Pairing of 17 active neutrons in the orbits above ⁵⁶Ni: quasi-spin bounds

Above a frozen core, the model keeps five levels (p3/2, f5/2, p1/2, g9/2, d5/2) at ε = 0, 0.8, 1.1, 3.5, 6 MeV, with room for 2, 3, 1, 5, 3 time-reversed pairs. Of the 17 neutrons, one in g9/2 stays unpaired (seniority 1), and its fixed energy 3.5 is left out. With p_j pairs in level j, and S₊ = Σ S_j₊ creating a pair in any state,
H = 1.6 p₂ + 2.2 p₃ + 7 p₄ + 12 p₅ − G S₊S₋, G = 1 MeV.
Bound the lowest energy E in this sector.

Bounds are rounded outwards (lower ones down, upper ones up), and the terms that go into them to the safe side. Gaps come from the printed numbers, unless stated otherwise.

Blocking leaves Ω = 2, 3, 1, 4, 3 places for 8 pairs. The levels are quasi-spins 1, 3/2, 1/2, 2, 3/2, with S_j₊S_j₋ = p_j(Ω_j − p_j + 1). The Fermi sea p = (2, 3, 1, 2, 0) gives E ≤ 21 − 1·(2·1 + 3·1 + 1·1 + 2·3) = 9. The total quasi-spin is ≤ 13/2, so its Casimir gives S₊S₋ ≤ 8·6 = 48 and E ≥ 21 − 1·48 = −27. The state φ that attains 48 fills each level to 8/13, and has energy (8/13)·71 − 48 ≤ −4.30.

Pair vibrations (RPA). Close the lowest three levels, with six pairs and energy 7. Let b = S_j₋/√Ω_j above and S_j₊/√Ω_j below. Then b†b is at most the number of excitations and [b, b†] ≤ 1, so Bogoliubov's sum of squares for true bosons, if stable, still bounds H from below. Give the bosons the coupling 0.23, and bound the other 0.77 of G by the Casimir. The modes solve
2/z + 3/(z − 1.6) + 1/(z − 2.2) + 4/(7 − z) + 3/(12 − z) = 1/0.23.
At z = 5.333 the left side is at most 0.3751 + 0.8037 + 0.3192 + 2.3996 + 0.4500 < 1/0.23, so this chemical potential is stable, and the roots below that are ≤ 0.315, 2.006 and 3.559. Their shifts from the closed levels give the zero-point energy, and the two extra pairs count at the chemical potential, so E ≥ 7 + 2·5.333 − (0.315 − 0) − (2.006 − 1.6) − (3.559 − 2.2) − 0.77·48 ≥ −21.38.

Schur complement. The state φ draws 8 of 13 places without replacement, so its energy variance is (8·5/12)·[640.52/13 − (71/13)²] ≤ 64.808. Orthogonal to φ the quasi-spin is ≤ 11/2, so S₊S₋ ≤ 7·5 and H ≥ 21 − 1·35 = −14. With φ's energy rounded down, the lower root of (−4.308 − E)(−14 − E) = 64.808 gives E ≥ −18.56.

Two-level pieces. Write H as a sum of four pieces, each with one step of the spectrum and a share of G, so that E is at least the sum of their minima. With q pairs above level k, a piece is tridiagonal in q, for two quasi-spins that Perron–Frobenius makes maximal.
k | piece | quasi-spins | q | lowest ≥
1 | 1.6 q − 0.05 S₊S₋ | 1, 11/2 | 6 to 8 | 7.597
2 | 0.6 q − 0.05 S₊S₋ | 5/2, 4 | 3 to 8 | 0.157
3 | 4.8 q − 0.47 S₊S₋ | 3, 7/2 | 2 to 7 | −4.911
4 | 5 q − 0.43 S₊S₋ | 5, 3/2 | 0 to 3 | −14.203
Piece 1 has diagonal (7.7, 9.35, 11.2) and off-diagonal −0.05·(√70, 8). Shifted by −7.597, its pivots are 0.103, 0.0540, 0.64 > 0.
Piece 2 has diagonal (0.65, 1, 1.55, 2.3, 3.25, 4.4) and off-diagonal −0.05·(10, √160, √162, √112, √40). Shifted by −0.157, its pivots are 0.493, 0.336, 0.202, 0.140, 1.09, 4.2 > 0.
Piece 4 has diagonal (−10.32, −8.33, −4.62, 0.81) and off-diagonal −0.43·(√72, √112, √90). Shifted by 14.203, its pivots are 3.88, 2.44, 1.11, 0.041 > 0.
Summing all four, E ≥ −11.36.

Barta. No off-diagonal element of H is positive, so E is at least the least local energy Hψ/ψ of any ψ > 0. With the amplitude Π x_j^p_j on each placement of the 8 pairs, Hψ/ψ = Σ 2ε_j p_j − G[8 + (Σ p_j/x_j)(Σ (Ω_j − p_j) x_j)]. For x = 1, 0.918, 0.889, 0.651, 0.412, the five lowest of the 66 fillings p and the highest are
(2, 3, 0, 0, 3): 40.8 − 1·(8 + 12.55·3.493) ≥ −11.04
(2, 3, 1, 2, 0): 21 − 1·(8 + 9.466·2.538) ≥ −11.03
(0, 1, 0, 4, 3): 65.6 − 1·(8 + 14.516·4.725) ≥ −10.99
(1, 0, 0, 4, 3): 64 − 1·(8 + 14.426·4.643) ≥ −10.98
(0, 0, 1, 4, 3): 66.2 − 1·(8 + 14.551·4.754) ≥ −10.98
(0, 2, 1, 4, 1): 45.4 − 1·(8 + 11.876·3.742) ≥ −7.04
So E ≥ −11.04.

The projected BCS state (S₁₊ + 0.9 S₂₊ + 0.86 S₃₊ + 0.59 S₄₊ + 0.39 S₅₊)⁸|blocked⟩/8! has a squared norm of about 3.71, the t⁸ coefficient of (1 + t)² (1 + 0.81 t)³ (1 + 0.7396 t) (1 + 0.3481 t)⁴ (1 + 0.1521 t)³. It has ⟨p⟩ ≈ 1.61, 2.31, 0.751, 2.28, 1.05 and, from unrounded values, Σ 2ε_j⟨p_j⟩ ≤ 33.87629 and ⟨S₊S₋⟩ ≥ 43.1641, so E ≤ 33.87629 − 1·43.1641 ≤ −9.2878. Barta's least and greatest local energies Hψ/ψ for a converged ψ > 0 (66 components, 20 ms) give −9.2977 ≤ E ≤ −9.2976, with ⟨p⟩ ≈ 1.61, 2.31, 0.753, 2.28, 1.04. That upper bound is a gain of 18.2976 MeV on the sea, of which this projected state misses 0.054%.

The column G = 1 gives the gap from each lower bound above to −9.2976, as a share of that gain. The other two use their own gains, and retuned, unrounded bounds.
method | G = 0.25 | G = 1 | G = 4 | time
Casimir | 825% | 97% | 17% | <1 ms
bosons | 246% | 66% | 13% | 0.1 s
Schur | 789% | 51% | 0.66% | <1 ms
two-level pieces | 185% | 11% | 0.49% | 60 ms
Barta | 115% | 9.5% | 0.42% | 20 ms